Effective mass along ∇y from the ground state's density, in an oblique lattice with plane group p2

In the infinite continuum, H = −∇² + (∇²√ρ)/√ρ has ground state √ρ, where

ρ = 1 − 0.5 C₁ − 0.15 C₂
C₁ = cos y
C₂ = cos(x + y)

The coordinates are the phases of the reciprocal basis vectors, in which ∇² = ∂x² + 0.5∂x∂y + 1.25∂y². For small k along ∇y the lowest band is φ|k|². Bound φ = m/m*, which is also a mean-field condensate's superfluid fraction at this density.

Bounds are rounded outwards (lower ones down, upper ones up). Percentages come from the printed numbers.

For periodic u, the state √ρ exp(iκ(y + u)) has energy κ²J, where J = ⟨ρ|∇(y + u)|²⟩ is a mean over the cell. The best u is exact to order κ², so φ = min J/1.25. Term by term, 0.35 ≤ ρ ≤ 1.65, so φ ≥ 0.35. By Cauchy–Schwarz, any conserved current also gives a lower bound. A uniform one gives φ ≥ 1/⟨1/ρ⟩ ≥ 0.84. At fixed y, ρ averages to 1 − 0.5 cos y, so the best u(y) gives the harmonic mean of that, φ ≤ 0.87.

Any u has a residual r = ∇·ρ∇(y + u), and correcting it would lower J by exactly ⟨r (−∇·ρ∇)⁻¹ r⟩. Replacing ρ there by its extremes puts the minimum between J − R/0.35 and J − R/1.65, where R = ⟨r (−∇²)⁻¹ r⟩. These six waves are needed, with −∇²f = tf:

wave | t | mean square
f₁ = sin y | 1.25 | 1/2
f₂ = sin(x + y) | 2.75 | 1/2
f₃ = sin x | 1 | 1/2
f₄ = sin 2y | 5 | 1/2
f₅ = sin(x + 2y) | 7 | 1/2
f₆ = sin(2x + 2y) | 11 | 1/2

∇y·∇C₁ = −1.25 f₁ and ∇y·∇C₂ = −1.5 f₂. So u = 0 has r = 0.625 f₁ + 0.225 f₂ and R = 0.625²×(1/2)/1.25 + 0.225²×(1/2)/2.75 ≈ 0.1655, giving 0.62 ≤ φ ≤ 0.92, which gains nothing from below. Next vary u in f₁ and f₂.

−∇·(C₁∇f₁) = (5/4) f₄
−∇·(C₂∇f₁) = (1/8) f₃ + (11/8) f₅
−∇·(C₁∇f₂) = (5/8) f₃ + (17/8) f₅
−∇·(C₂∇f₂) = (11/4) f₆

With coefficients c₁ and c₂, J = 1.25 − 0.625 c₁ − 0.225 c₂ + 0.625 c₁² + 1.375 c₂². Near its minimum, u = 0.5 f₁ + 0.08 f₂ has J ≈ 1.0846 and
r = 0.005 f₂ + 0.034375 f₃ + 0.3125 f₄ + 0.188125 f₅ + 0.033 f₆.
Then R ≈ 0.01294 (its largest parts being 75% from f₄, 20% from f₅ and 4.6% from f₃), so 0.838 ≤ φ ≤ 0.862. The best u has the symmetry of ∇y·∇ρ, and all such waves up to a cutoff give:

symmetrized waves in u | J/1.25 ≤ | φ ≥ | φ ≤ | width/(1 − φ) | time
4 with t ≤ 2.75 | 0.868 | 0.838 | 0.862 | 17% | 1 ms
9 with t ≤ 6.25 | 0.8588 | 0.8502 | 0.8570 | 4.7% | 0.9 ms
20 with t ≤ 13.75 | 0.85516 | 0.85474 | 0.85508 | 0.23% | 1 ms
44 with t ≤ 30.25 | 0.854989 | 0.854949 | 0.854981 | 0.022% | 1 ms
98 with t ≤ 68 | 0.85497107 | 0.85497075 | 0.85497101 | 0.00018% | 2 ms

So 1.16963030 ≤ m*/m ≤ 1.16963066. Second order in ρ − 1 gives 1 − 0.1655/1.25, which is provably too high, by about 8.7% of 1 − φ. Along ∇x, φ lies in [0.985, 0.986], so that direction is lighter.

Changing the modulation gives:

ρ | second order | certified φ
1 − 0.25 C₁ − 0.075 C₂ | 0.967 | [0.966, 0.967]
1 − 0.15 C₂ | 0.993 | [0.992, 0.993]
1 − 0.5 C₁ | 0.875 | [0.866, 0.867]